The scattering length of the potential e^(−r) + 30e^(−2r) in the s wave, bounded by its Born series

In the continuum in three dimensions, H = −∇² + g v(r) (ħ = 1, mass ½), with v(r) = e^(−r) + 30e^(−2r). At zero energy and ℓ = 0 the radial function R approaches 1 − a/r. How tightly do N Born terms confine a at g = −0.137 and g = 0.25, and what changes with v multiplied by e^(−r)?

Bounds are rounded outwards (lower ones down, upper ones up), as is the limit on the eigenvalues x, but coefficients in formulas go to the nearest. Percentages, except shares of μ, come from the printed numbers.

Expand r R = Σ(−g)ⁿfₙ from the free solution f₀ = r. Later orders are bounded and solve −fₙ₊₁″ = v fₙ with fₙ₊₁(0) = 0. Then a = m₀g − m₁g² + m₂g³ − …, with mₙ = fₙ₊₁(∞).

v f₀ = r e^(−r) + 30r e^(−2r)
f₁ = 19/2 − (2 + r)e^(−r) − (15/2 + 15r/2)e^(−2r)
m₀ = 19/2 = 9.5
v f₁ = 19e^(−r)/2 + (283 − r)e^(−2r) − (135/2 + 75r/2)e^(−3r) − (225 + 225r)e^(−4r)
f₂ = 14005/288 − 19e^(−r)/2 − (141/2 − r/4)e^(−2r) + (185/18 + 25r/6)e^(−3r) + (675/32 + 225r/16)e^(−4r)
m₁ = 14005/288 ≈ 48.62847
v f₂ = 14005e^(−r)/288 + 69569e^(−2r)/48 − (711/2 − r/4)e^(−3r) − (37885/18 − 35r/3)e^(−4r) + (31625/96 + 2225r/16)e^(−5r) + (10125/16 + 3375r/8)e^(−6r)
f₃ = 1197467/4320 − 14005e^(−r)/288 − 69569e^(−2r)/192 + (1066/27 − r/36)e^(−3r) + (9445/72 − 35r/48)e^(−4r) − (7393/480 + 89r/16)e^(−5r) − (1375/64 + 375r/32)e^(−6r)
m₂ = 1197467/4320 ≈ 277.1914
m₃ ≈ 1603.579, m₄ ≈ 9300.691, m₅ ≈ 53969.46, m₆ ≈ 313199.2

These are moments of a positive measure μ on the eigenvalues x of the Birman–Schwinger kernel K = √v (−∇²)⁻¹ √v, and a = ∫ g dμ/(1 + gx). Here Tr K = 17/2 = 8.5 and Tr K² = 847/24 ≈ 35.292, which exceeds each x², so 0 < x < 1/0.168. For g > −0.168, Jensen's inequality for dμ shows that (19g/2)/(1 + 14005g/2736) is below a for repulsion and above it for attraction. For x dμ it gives a ≤ 19g/2 − (14005g²/288)/(1 + 5.70019g). For (1 − 0.168x)dμ, whose mean is (m₁ − 0.168m₂)/(m₀ − 0.168m₁) = 370856/239475, it gives a ≥ 1.79827g/(1 + 370856g/239475) + 7.70173g/(1 + 125g/21). With m₀m₂ − m₁² = 111389779/414720, m₀m₃ − m₁m₂ ≈ 1754.6 and m₁m₃ − m₂² ≈ 1144.5, the two-point Gauss rule sharpens the first formula to (19g/2 + 13.4316g²)/(1 + 6.53263g + 4.26112g²). Decimals are shown rounded, while these formulas, the Born sums and the bounds use unrounded ones. The tables use such rules for N moments, fixing nodes at the ends of the range as needed (Radau, Lobatto), and gaps are relative to a as found by direct integration.

At g = −0.137 the sector has no bound state, since 0.137 < 0.168:
N | Born sum | lower | upper | gap
1 | −1.302 | −7.06 | −1.30 | 101%
2 | −2.214 | −6.25 | −4.35 | 33%
3 | −2.927 | −6.04 | −5.46 | 10%
4 | −3.492 | −5.90 | −5.6722 | 4.0%
5 | −3.941 | −5.715 | −5.68146 | 0.59%
6 | −4.298 | −5.6838 | −5.6819160 | 0.033%
7 | −4.581 | −5.681968 | −5.68192567 | 0.00074%
Direct integration (uncertified) gives −5.68192592, so the four-term sum misses by 39% and the Gauss rule by 0.17%.

At g = 0.25 the series diverges, its radius being below m₀/m₁ ≈ 0.1954:
N | Born sum | lower | upper | gap
1 | 2.375 | 0.95 | 2.38 | 129%
2 | −0.6643 | 1.041 | 1.154 | 10%
3 | 3.667 | 1.097 | 1.122 | 2.3%
4 | −2.597 | 1.10863 | 1.1139 | 0.48%
5 | 6.486 | 1.10893 | 1.109326 | 0.036%
6 | −6.691 | 1.1092757 | 1.109304 | 0.0026%
Direct integration (uncertified) gives 1.1092773, so the upper bound has 88% of the slack at N = 4.

With v multiplied by e^(−r):
v f₀ = r e^(−2r) + 30r e^(−3r)
f₁ = 89/36 − (1/4 + r/4)e^(−2r) − (20/9 + 10r/3)e^(−3r)
m₀ = 89/36 ≈ 2.472222
v f₁ = 89e^(−2r)/36 + 445e^(−3r)/6 − (1/4 + r/4)e^(−4r) − (175/18 + 65r/6)e^(−5r) − (200/3 + 100r)e^(−6r)
f₂ = 474799/86400 − 89e^(−2r)/144 − 445e^(−3r)/54 + (3/128 + r/64)e^(−4r) + (253/450 + 13r/30)e^(−5r) + (25/9 + 25r/9)e^(−6r)
m₁ = 474799/86400 ≈ 5.495359
m₂ ≈ 13.37238, m₃ ≈ 32.95761
Now Tr K = 43/12 ≈ 3.5833 and Tr K² = 9197/1440 ≈ 6.3868, so 0 < x < 1/0.39. For g > −0.39, 0.492591g/(1 + 0.851378g) + 1.97963g/(1 + 100g/39) ≤ a ≤ 89g/36 − (474799g²/86400)/(1 + 2.43340g). At g = −0.137 that is −0.49447 ≤ a ≤ −0.49341, around the integrated −0.4937717, a gap of 0.21% instead of 10%. The Gauss rule (89g/36 + 1.41220g²)/(1 + 2.79407g + 0.801724g²) gives a ≤ −0.4937665. Numerically, the largest x is 1/0.4047 instead of 1/0.1723, and its share of μ 88% instead of 86%.